Keeping one direction of a positive remainder for a well with exponential walls

(a) A particle on the line has H = −d²/dx² + V with V = 9e^(−3x) + (1/4)e^(2x) (ħ²/2m = 1). E₀ is its lowest energy. Compare V with a solvable potential, then improve that bound by the Cauchy–Schwarz inequality.
(b) As in (a), with V = 9e^(−3x) + (1/2)e^(2x).

Bounds are rounded outwards (lower ones down, upper ones up). Percentages come from the rounded numbers as printed.

(a) Put y = e^(−x) > 0, so that y′ = −y and V = 9y³ + 1/(4y²).

With the Morse potential V₀ = 36y² − 48y, H₀ has levels eₙ = −(7/2 − n)² for n < 7/2, and a continuum from 0. It has φ = y^(7/2) e^(−6y) at energy e₀ = −49/4 and a gap Δ = 6 above it. The remainder P = V − V₀ − 69/5 is nonnegative,
  y²(V − V₀ − 69/5) = 9y⁵ − 36y⁴ + 48y³ − 69y²/5 + 1/4 = (y − 1/4)²[9y(y − 7/4)² + 33y/8 + 4] + y²/80 + 5y/256 ≥ 0
and dropping it gives E₀ ≥ −49/4 + 69/5 = 31/20.

Keep instead P ≥ |Pφ⟩⟨Pφ|/⟨P⟩ and H₀ ≥ e₀ + Δ(1 − |φ⟩⟨φ|). Their sum exceeds e₀ by at least the lower eigenvalue δ of a 2 × 2 matrix on the span of φ and Pφ, with trace Δ + ⟨P²⟩/⟨P⟩ and determinant Δ⟨P⟩. Averaging over the normalized φ², ⟨yⁿ⁺¹⟩/⟨yⁿ⟩ = (n + 7)/12, so ⟨1/y⁴⟩ = 288/5, ⟨1/y²⟩ = 24/5, ⟨1/y⟩ = 2, ⟨y⟩ = 7/12, ⟨y²⟩ = 7/18, ⟨y³⟩ = 7/24, ⟨y⁴⟩ = 35/144, ⟨y⁵⟩ = 385/1728 and ⟨y⁶⟩ = 385/1728. Then
  ⟨P⟩ = ⟨9y³ − 36y² + 48y − 69/5 + 1/(4y²)⟩ = 21/8 − 14 + 28 − 69/5 + 6/5 = 161/40
  ⟨P²⟩ = ⟨81y⁶ − 648y⁵ + 2160y⁴ − 18522y³/5 + 16488y²/5 − 13203y/10 + 4311/25 + 24/y − 69/(10y²) + 1/(16y⁴)⟩ = 1155/64 − 1155/8 + 525 − 21609/20 + 6412/5 − 30807/40 + 4311/25 + 48 − 828/25 + 18/5 = 34187/1600
  trace = 6 + (34187/1600)/(161/40) = 72827/6440 and determinant = 483/20
so E₀ ≥ 31/20 + δ = 31/20 + 72827/12880 − √((72827/12880)² − 483/20) > 4.40. From above, φ itself gives E₀ ≤ 31/20 + 161/40 = 223/40 < 5.58.

Take ψ = φ = y⁴ e^(−9y), so that ψ′/φ = 9y − 4. Averaging over the normalized φ², ⟨yⁿ⁺¹⟩/⟨yⁿ⟩ = (n + 8)/18, so ⟨1/y²⟩ = 54/7, ⟨y⟩ = 4/9, ⟨y²⟩ = 2/9 and ⟨y³⟩ = 10/81. Then
  kinetic = ⟨81y² − 72y + 16⟩ = 18 − 32 + 16 = 2
  potential = ⟨9y³ + 1/(4y²)⟩ = 10/9 + 27/14 = 383/126
and E₀ ≤ 2 + 383/126 = 635/126 < 5.04.

So 4.40 ≤ E₀ ≤ 5.04, a gap of 23% of the zero-point energy (2.81). Numerically (uncertified) E₀ ≈ 4.861. On the same scale the lower bounds 1.55 and 4.40 miss it by 118% and 16%, and the upper bounds 5.58 and 5.04 by 26% and 6.4%. The projection recovers 86% of what dropping P lost.

(b) Put y = e^(−x) > 0, so that y′ = −y and V = 9y³ + 1/(2y²).

With the Morse potential V₀ = 36y² − 48y, H₀ has levels eₙ = −(7/2 − n)² for n < 7/2, and a continuum from 0. It has φ = y^(7/2) e^(−6y) at energy e₀ = −49/4 and a gap Δ = 6 above it. The remainder P = V − V₀ − 101/6 is nonnegative,
  y²(V − V₀ − 101/6) = 9y⁵ − 36y⁴ + 48y³ − 101y²/6 + 1/2 = (y − 1/3)²[9y(y − 5/3)² + 2y + 9/2] ≥ 0
and dropping it gives E₀ ≥ −49/4 + 101/6 = 55/12.

Averaging over the normalized φ², ⟨yⁿ⁺¹⟩/⟨yⁿ⟩ = (n + 7)/12, so ⟨1/y⁴⟩ = 288/5, ⟨1/y²⟩ = 24/5, ⟨1/y⟩ = 2, ⟨y⟩ = 7/12, ⟨y²⟩ = 7/18, ⟨y³⟩ = 7/24, ⟨y⁴⟩ = 35/144, ⟨y⁵⟩ = 385/1728 and ⟨y⁶⟩ = 385/1728. Then
  ⟨P⟩ = ⟨9y³ − 36y² + 48y − 101/6 + 1/(2y²)⟩ = 21/8 − 14 + 28 − 101/6 + 12/5 = 263/120
  ⟨P²⟩ = ⟨81y⁶ − 648y⁵ + 2160y⁴ − 3759y³ + 3516y² − 1607y + 8905/36 + 48/y − 101/(6y²) + 1/(4y⁴)⟩ = 1155/64 − 1155/8 + 525 − 8771/8 + 4102/3 − 11249/12 + 8905/36 + 96 − 404/5 + 72/5 = 26423/2880
  trace = 6 + (26423/2880)/(263/120) = 64295/6312 and determinant = 263/20
so E₀ ≥ 55/12 + δ = 55/12 + 64295/12624 − √((64295/12624)² − 263/20) > 6.10. From above, φ itself gives E₀ ≤ 55/12 + 263/120 = 271/40 < 6.78.

Take ψ = φ = y⁴ e^(−15y/2), so that ψ′/φ = 15y/2 − 4. Averaging over the normalized φ², ⟨yⁿ⁺¹⟩/⟨yⁿ⟩ = (n + 8)/15, so ⟨1/y²⟩ = 75/14, ⟨y⟩ = 8/15, ⟨y²⟩ = 8/25 and ⟨y³⟩ = 16/75. Then
  kinetic = ⟨225y²/4 − 60y + 16⟩ = 18 − 32 + 16 = 2
  potential = ⟨9y³ + 1/(2y²)⟩ = 48/25 + 75/28 = 3219/700
and E₀ ≤ 2 + 3219/700 = 4619/700 < 6.60.

So 6.10 ≤ E₀ ≤ 6.60, a gap of 15% of the zero-point energy (3.39). Numerically (uncertified) E₀ ≈ 6.500. On the same scale the lower bounds 4.58 and 6.10 miss it by 57% and 12%, and the upper bounds 6.78 and 6.60 by 8.3% and 2.9%. The projection recovers 79% of what dropping P lost.